Certified correlations of the spin-(½, 1, ½, 2) Heisenberg chain with bond pattern J, J, J′, J′

Each cell n ∈ ℤ has spins aₙ, bₙ, cₙ and dₙ of lengths ½, 1, ½ and 2 (ħ = 1), and

H = Σₙ [aₙ·bₙ + bₙ·cₙ + 1.5 (cₙ·dₙ + dₙ·aₙ₊₁)].

Bound the mean of O = bₙ·dₙ, averaged over n, in every ground state, and then other correlations.

Bounds are rounded outwards (lower ones down, upper ones up). Widths come from the printed bounds.

The spectrum of O runs from −3 to 2. A matrix-product state of bond dimension χ = 32 has energy at most U = −5.3207 per cell. A ground state of H is a trial state for H + tΣₙO, so if that operator's energy is at least L(t), then t⟨O⟩ ≥ L(t) − U.

For t = 0.25, that operator is the sum of the translates of

K = a₂·b₂ + b₁·c₁ + 1.5 c₁·d₁ + 1.5 d₁·a₂ + 0.25 b₁·d₁.

The lowest sectors of K begin at −5.112 for total spin 1, −5.064 for 2 and −4.874 for 3. So ⟨O⟩ ≥ (−5.112 + 5.3207)/0.25 ≥ 0.834.

For t = −0.5, take

K = a₂·b₂ + b₁·c₁ + 1.5 c₁·d₁ + 1.5 d₁·a₂ − 0.5 b₁·d₁.

The lowest sectors of K begin at −5.394 for total spin 1, −5.826 for 2 and −6.2894 for 3. So ⟨O⟩ ≤ (−6.290 + 5.3207)/(−0.5) ≤ 1.939.

Averaged over translations, any state's density matrix on the consecutive sites b₁, c₁, d₁, a₂, b₂, c₂, d₂, a₃ (written b₁…a₃) has equal marginals on its first and last four spins. Minimizing the energy over all such matrices, at round values of t picked with hindsight from the optimization below, gives:

t | L(t) | ⟨O⟩
−0.2 | −5.6921 | ≤ 1.857
−0.1 | −5.5060 | ≤ 1.853
−0.05 | −5.4137 | ≤ 1.860
0.05 | −5.2305 | ≥ 1.804
0.1 | −5.1397 | ≥ 1.810
0.2 | −5.0019 | ≥ 1.594

With t optimized for each side (in places only coarsely), and shown rounded, the interval closes as follows. Each row rests on separate certificates, which are not printed. Widths are fractions of the operator's spectral range.

best cluster tried of each length, by L(0) | L(0) | best t found (lower, upper) | ⟨O⟩ | width | time
b₁…b₂ | −5.337 | 0.174, −0.56 | 1.768 to 1.937 | 3.4% | 0.5 s
a₁…b₂ | −5.337 | 0.179, −0.60 | 1.770 to 1.937 | 3.3% | 0.2 s
b₁…d₂ | −5.3293 | 0.174, −0.38 | 1.798 to 1.918 | 2.4% | 0.4 s
b₁…a₃ | −5.3218 | 0.092, −0.1057 | 1.810 to 1.853 | 0.86% | 2 s

Without any U, b₁…a₃ allows −3 to 2; with U = −3.99999 (χ = 1), −3 to 2; with U = −5.3164 (χ = 2), 1.780 to 1.877.

The same method bounds other means. The last two columns, from the density matrix that gives L(0) and from the trial state, are uncertified.

operator | spectral range | proved on b₁…a₃ | width | at L(0) | trial state
aₙ·bₙ | 1.5 | −0.568 to −0.521 | 3.1% | −0.545 | −0.544
cₙ·dₙ | 2.5 | −1.425 to −1.395 | 1.2% | −1.410 | −1.411
aₙ·cₙ | 1 | 0.136 to 0.156 | 2.0% | 0.146 | 0.142
bₙ·dₙ | 5 | 1.810 to 1.853 | 0.86% | 1.832 | 1.828
cₙ·aₙ₊₁ | 1 | 0.2317 to 0.2386 | 0.69% | 0.2353 | 0.2347
aₙ·dₙ | 2.5 | −0.685 to −0.602 | 3.3% | −0.644 | −0.628
bₙ·aₙ₊₁ | 1.5 | −0.400 to −0.353 | 3.1% | −0.377 | −0.372
aₙ·aₙ₊₁ | 1 | 0.119 to 0.166 | 4.7% | 0.142 | 0.125
bₙ·bₙ₊₁ | 3 | 0.910 to 0.951 | 1.4% | 0.933 | 0.925

These averages over n have consequences. The spins aₙ and bₙ are entangled for at least some n, as −0.521 < −0.5, the limit for separable states. The spins cₙ and dₙ are entangled for at least some n, as −1.395 < −1.